Cutting a benzenoid C₃₀H₁₈ anion of seven rings into fragments: lower bounds in the Hubbard model

The neutral parent is C₃₀H₁₈, with the SMILES c1ccc2cc3cc4cc5c6ccccc6c6ccccc6c5cc4cc3cc2c1. Its 30 carbons, numbered in that order, have one π orbital each, and the 36 bonds are 1–2–…–30, 1–30, 4–29, 6–27, 8–25, 10–23, 11–16 and 17–22. The Hamiltonian is H = −t Σ hᵢⱼ + U Σ nᵢ↑nᵢ↓, where hᵢⱼ = Σσ (c†ᵢσ cⱼσ + h.c.) hops along a bond. Here t = 1 and U = 4, so energies are in units of t.

We bound E₀, the lowest energy of this finite lattice model with 31 π electrons, using interacting pieces of at most six atoms.

Bounds are rounded outwards (lower ones down, upper ones up), unless marked “about”. Gaps and percentages come from the printed numbers.

From above, the best determinant found gives −13.278 and a matrix-product state of bond dimension 300 gives E₀ ≤ −17.342, with a hopping energy of −34.5. For a lower bound, put xᵢ = nᵢ − 1 and qᵢ = xᵢ²/2. Since Σxᵢ = 1, the on-site terms equal 4Σqᵢ + 2, and any multiple μ(Σxᵢ − 1) can be subtracted. If H is cut into pieces, E₀ is at least the sum of their lowest eigenvalues, each taken over all electron numbers N and spins S (Anderson's bound).

Start with the bonds. Each term is shared equally among those of the 36 pieces that contain it. Here μ = 2.4, which leaves a constant of 4.4. Like pieces share a row.

piece | how many | N, S | energy ≥
−h₁₂ + 2(q₁ + q₂) − 1.2(x₁ + x₂) | 9 | 2, 0 | −1.237
−h₃₄ + 2q₃ + (4/3)q₄ − 1.2x₃ − 0.8x₄ | 18 | 2, 0 | −1.350
−h₄,₂₉ + (4/3)(q₄ + q₂₉) − 0.8(x₄ + x₂₉) | 9 | 2, 0 | −1.442

So E₀ ≥ 4.4 − 9×1.237 − 18×1.350 − 9×1.442 = −44.011. The pieces' ground states disagree: ⟨q₃⟩ is 0.138 in {2, 3} but 0.158 in {3, 4} (the symmetry-averaged trial state has 0.114). Moving a little of a term to the piece where it contributes the higher energy raises the sum.

The next table tunes the shares, then adds a free-electron piece that spans the whole graph (its minimum is −Σ|one-electron levels|), and then lets overlapping pieces trade terms Sᵢ·Sⱼ, xᵢxⱼ and longer hops that cancel in the sum. Each entry has its own tuned μ.

pieces | how many | atoms in each | equal | tuned | free piece | trades | gap/hopping energy | seconds
bonds | 36 | 2 | −43.95 | −43.65 | −32.06 | −32.06 | 43% | 5.6
stars (an atom and its neighbours) | 30 | 3–4 | −25.34 | −22.35 | −22.35 | −22.17 | 14% | 8.5
connected triples | 54 | 3 | −28.68 | −26.63 | −25.69 | −25.34 | 23% | 15
hexagons | 7 | 6 | −23.11 | −22.98 | −22.59 | −22.33 | 14% | 27
connected sets of four | 93 | 4 | −28.24 | −21.83 | −21.83 | −21.07 | 11% | 140
bonds with all their neighbours | 36 | 4–6 | −24.66 | −21.01 | −21.01 | −20.14 | 8.1% | 120

For the bonds with all their neighbours, the three steps remove 50%, 0% and 12% of the equal shares' gap. The stars end above the hexagons, although the latter have up to six atoms. Without the free piece, the tuned bonds do worse than simply dropping U, which gives about −41.93.

Here is a whole certificate on the hexagons, with the shares from the column “free piece” rounded. Here μ = 1.2, which leaves a constant of 3.2. Copies are images under the twofold symmetry of H. A piece's slack is its mean in the symmetry-averaged trial state less its bound.

piece | copies | N, S | energy ≥ | slack
−(h₁₂ + h₁,₃₀ + h₂₃) − 0.9(h₃₄ + h₂₉,₃₀) − 0.5h₄,₂₉ + 4(q₁ + q₂ + q₃ + q₃₀) + 2.1(q₄ + q₂₉) − 1.2(x₁ + x₂ + x₃ + x₃₀) − 0.8(x₄ + x₂₉) | 1 | 7, 1/2 | −3.445 | 0.422
−0.9(h₄₅ + h₅₆ + h₂₇,₂₈ + h₂₈,₂₉) − 0.4(h₄,₂₉ + h₆,₂₇) + 1.9(q₄ + q₆ + q₂₇ + q₂₉) + 4(q₅ + q₂₈) − 0.4(x₄ + x₂₉) − 1.2(x₅ + x₂₈) − 0.6(x₆ + x₂₇) | 1 | 6, 0 | −3.084 | 0.733
−0.9(h₆₇ + h₇₈ + h₂₅,₂₆ + h₂₆,₂₇) − 0.5h₆,₂₇ − 0.4h₈,₂₅ + 2.1(q₆ + q₈ + q₂₅ + q₂₇) + 4(q₇ + q₂₆) − 0.6(x₆ + x₂₇) − 1.2(x₇ + x₂₆) − 0.7(x₈ + x₂₅) | 1 | 7, 1/2 | −3.114 | 0.809
−0.8(h₈₉ + h₉,₁₀ + h₂₃,₂₄ + h₂₄,₂₅) − 0.5h₈,₂₅ − 0.3h₁₀,₂₃ + 1.9(q₈ + q₂₅) + 4(q₉ + q₂₄) + 2(q₁₀ + q₂₃) − 0.5(x₈ + x₁₀ + x₂₃ + x₂₅) − 1.2(x₉ + x₂₄) | 1 | 6, 0 | −2.608 | 0.631
−0.5(h₁₀,₁₁ + h₁₆,₁₇ + h₂₂,₂₃) − 0.4h₁₀,₂₃ − 0.3(h₁₁,₁₆ + h₁₇,₂₂) + 2(q₁₀ + q₂₃) + 1.8(q₁₁ + q₁₆ + q₁₇ + q₂₂) − 0.7(x₁₀ + x₂₃) − 0.5(x₁₁ + x₁₆ + x₁₇ + x₂₂) | 1 | 6, 0 | −1.534 | 0.960
−0.8(h₁₁,₁₂ + h₁₅,₁₆) − 0.4h₁₁,₁₆ − (h₁₂,₁₃ + h₁₃,₁₄ + h₁₄,₁₅) + 2.2(q₁₁ + q₁₆) + 4(q₁₂ + q₁₃ + q₁₄ + q₁₅) − 0.7(x₁₁ + x₁₆) − 1.2(x₁₂ + x₁₃ + x₁₄ + x₁₅) | 2 | 7, 1/2 | −3.097 | 0.294
−0.1(h₃₄ + h₄₅ + h₄,₂₉ + h₅₆ + h₆₇ + h₆,₂₇ + h₇₈ + h₈,₂₅ + h₂₅,₂₆ + h₂₆,₂₇ + h₂₇,₂₈ + h₂₈,₂₉ + h₂₉,₃₀) − 0.2(h₈₉ + h₉,₁₀ + h₁₁,₁₂ + h₁₅,₁₆ + h₁₇,₁₈ + h₂₁,₂₂ + h₂₃,₂₄ + h₂₄,₂₅) − 0.5(h₁₀,₁₁ + h₁₆,₁₇ + h₂₂,₂₃) − 0.3(h₁₀,₂₃ + h₁₁,₁₆ + h₁₇,₂₂) | 1 | free | −6.080 | 1.373

So E₀ ≥ 3.2 − 3.445 − 3.084 − 3.114 − 2.608 − 1.534 − 2×3.097 − 6.080 = −22.859. The slacks of all copies add up to 5.516, which is this certificate's gap up to rounding, and 25% of that lies in the free piece. The best entry in the table of all the cuts gives −20.14 ≤ E₀ ≤ −17.342.